Barta's bound for the Heisenberg model on a 2×5 grid

For 10 spins 1/2, H = Σ Sᵢ·Sⱼ over 13 bonds: 1–2, 1–6, 2–3, 2–7, 3–4, 3–8, 4–5, 4–9, 5–10, 6–7, 7–8, 8–9, 9–10. Bound the lowest energy E with total Sᶻ = 0, and the step from E to the lowest energy with Sᶻ = 1.

Bounds are rounded outwards (lower ones down, upper ones up) unless marked “about”. Errors and the step's range come from the printed bounds.

Rotating the sublattice {1,3,5,7,9} by π about z (Marshall) makes every exchange element −1/2, so E ≥ min Hψ/ψ for any ψ > 0 on the 252 configurations with 5 spins down. By Lieb–Mattis the ground state has spin (5 − 5)/2 = 0, so E is its energy. If a counts antiparallel bonds, ψ = 1 has Hψ/ψ = 3.25 − a. As a is at most 13 and averages 13×2×5×5/(10×9) = 65/9, −9.75 ≤ E ≤ −3.972.

Take ψ = tᵃ with t = 1.32. Exchanging an antiparallel bond's spins adds −½t^(the change in a) to the diagonal energy. The worst configuration at each a:
a | configurations | down spins of the worst | Hψ/ψ
13 | 2 | {1,3,5,7,9} | −3.25 − ½(2t⁻² + 4t⁻³ + 7t⁻⁴) ≥ −5.847
11 | 8 | {2,3,5,6,9} | −2.25 − ½(2 + 2t⁻¹ + 4t⁻² + 2t⁻³ + t⁻⁴) ≥ −5.755
10 | 8 | {1,3,5,6,9} | −1.75 − ½(t³ + t + 4t⁻² + 2t⁻³ + 2t⁻⁴) ≥ −5.473
9 | 32 | {1,5,7,8,9} | −1.25 − ½(t⁴ + 2 + 4t⁻¹ + 2t⁻²) ≥ −5.858
8 | 56 | {2,3,4,6,9} | −0.75 − ½(t³ + t² + t + 2 + 2t⁻¹ + t⁻²) ≥ −5.476
7 | 64 | {2…6} | −0.25 − ½(2t⁴ + t² + 1 + 2t⁻¹ + t⁻²) ≥ −5.702
6 | 48 | {1,3,4,5,6} | 0.25 − ½(t⁴ + t³ + 2t² + t + 1) ≥ −5.321
5 | 22 | {1…5} | 0.75 − ½(3t⁴ + 2t²) ≥ −5.547
4 | 8 | {1,2,5,6,7} | 1.25 − ½(2t⁴ + t + 1) ≥ −2.946
3 | 4 | {1,2,3,6,7} | 1.75 − ½(2t² + 1) ≥ −0.493
So E ≥ −5.858. Raising t worsens the row a = 9, and lowering it a = 13. Numerically, those values of a hold 23% and 22% of the true state's weight.

For comparison, H is the sum of the stars of 2 and 3 bonds around {1,3,5,7,9}, with the minima −(2 + 2)/4 and −(3 + 2)/4, so E ≥ −2×1 − 3×1.25 = −5.75.

The eigenvector certifies −5.44672 ≤ E ≤ −5.44671. Barta's and Rayleigh's bounds, each optimized, with parameters counted after symmetry and errors relative to that upper end:
  tᵃ (1 parameter): −5.854 (7.5%) and −5.227 (4.0%)
  a factor per bond (5 parameters): −5.661 (3.9%) and −5.286 (3.0%)
  + pairs at distance 2 (9 parameters): −5.570 (2.3%) and −5.4411 (0.10%)
  + all pairs (12 parameters): −5.534 (1.6%) and −5.4427 (0.074%)
Rayleigh's best t is about 1.465, and at its unrounded value Barta's bound is about −8.3.

With 4 spins down, such functions give [−4.918, −4.72]. So by them alone the singlet–triplet gap lies between −4.918 + 5.4427 = 0.5247 and −4.72 + 5.534 = 0.814. That sector's eigenvector certifies [−4.73310, −4.73309], and the two eigenvectors narrow the difference to [0.71361, 0.71363].